A two-electron Si quantum dot in a magnetic field

Two electrons move in a continuous plane with ħω₀ = 2 meV of parabolic confinement and a perpendicular field of 5 T. Si is modelled by one band with m* = 0.19, dielectric constant 11.7 and |g*| = 2, taking 1 hartree = 27211.4 meV and μ_B = 0.057884 meV/T as exact. Is the ground state a singlet or a triplet?

Bounds on ε, on energies and on the fields at which levels change order are rounded outwards (lower ones down, upper ones up). Percentages come from the printed bounds.

In meV, ½ħω_c = 0.057884 × 5/0.19 = 1.52326, ħω = √(2² + 1.52326²) = 2.51402, and the effective hartree is 27211.4 × 0.19/11.7² = 37.7688. So the relative motion is p² + r²/4 + λ/r with λ = √(37.7688/2.51402) = 3.87599. If λ/r raises its lowest level of angular momentum m by ε, the energy is 2.51402(2 + m + ε) − 1.52326m, less 2 × 0.057884 × 5 = 0.57884 for the triplets of odd m. Only m ≥ 0 can win.

In the free state, Bazley gives ε ≥ min(λ/⟨r⟩, 2), and first order ε ≤ λ⟨r⟩/(2m + 1). The tangent 1/r ≥ 3/2a − r²/2a³ leaves an oscillator.
m | ⟨r⟩ | Bazley | a | tangent | first order
0 | √(π/2) | 2.000 | 2.1 | 2.7686 + 1(√0.1629 − 1), so 2.172 | 4.858
1 | (3/2)√(π/2) | 2.000 | 2.4 | 2.4225 + 2(√0.4392 − 1), so 1.747 | 2.429
2 | (15/8)√(π/2) | 1.649 | 2.8 | 2.0764 + 3(√0.6469 − 1), so 1.489 | 1.822

Now let f be that state times n powers of r. Rayleigh–Ritz gives upper bounds, and the inner projection λ/r ≥ λ|g⟩⟨g|r|g⟩⁻¹⟨g|, on the functions g = (free Hamiltonian − energy)f, gives lower ones.
m | at λ = 0 | simple bounds | n = 8
0 | 5.028 | [10.488, 17.242] | [12.02875, 12.02876]
1 | 5.440 | [10.468, 11.547] | [10.62465, 10.62466]
2 | 7.010 | [11.155, 11.591] | [11.22778, 11.22779]
The tangent at a = 3.1 puts m = 3 above 10.729 even with the Zeeman term, and rises by about 0.64 for each further m. So the ground state is the m = 1 triplet, with the m = 2 singlet 0.60312 to 0.60314 meV higher. Of the listed m, the simple bounds would leave m = 0, 1 and 2 open.

The first five m have these energies at other fields, where a higher m may lie lower.
B (T) | ħω | λ | m = 0 | m = 1 | m = 2 | m = 3 | m = 4
0 | √(4 + 0²) = 2.000 | 4.346 | [10.038, 10.039] | [10.552, 10.553] | [11.729, 11.730] | [13.216, 13.217] | [14.863, 14.864]
1.25 | √(4 + 0.3808²) = 2.036 | 4.307 | [10.180, 10.181] | [10.181, 10.182] | [11.147, 11.148] | [12.139, 12.140] | [13.582, 13.583]
2.5 | √(4 + 0.7616²) = 2.140 | 4.201 | [10.589, 10.590] | [10.101, 10.102] | [10.905, 10.906] | [11.459, 11.460] | [12.759, 12.760]
7.5 | √(4 + 2.285²) = 3.037 | 3.527 | [13.979, 13.980] | [11.723, 11.724] | [12.243, 12.244] | [11.462, 11.463] | [12.633, 12.634]
10 | √(4 + 3.046526²) = 3.644355 | 3.219 | [16.177, 16.178] | [13.116, 13.117] | [13.627, 13.628] | [12.326, 12.327] | [13.583, 13.584]
15 | √(4 + 4.570²) = 4.988 | 2.752 | [20.838, 20.839] | [16.263, 16.264] | [16.887, 16.888] | [14.676, 14.677] | [16.235, 16.236]

These selected pairs of levels provably change order:
m | n | between (T) | width/upper end | time
0 and 1 | 2 | not resolved | – | –
0 and 1 | 3 | 1.233 and 1.270 | 2.9% | 0.22 s
0 and 1 | 4 | 1.25262 and 1.25263 | 0.00080% | 0.17 s
1 and 3 | 8 | 6.46170 and 6.46171 | 0.00015% | 0.21 s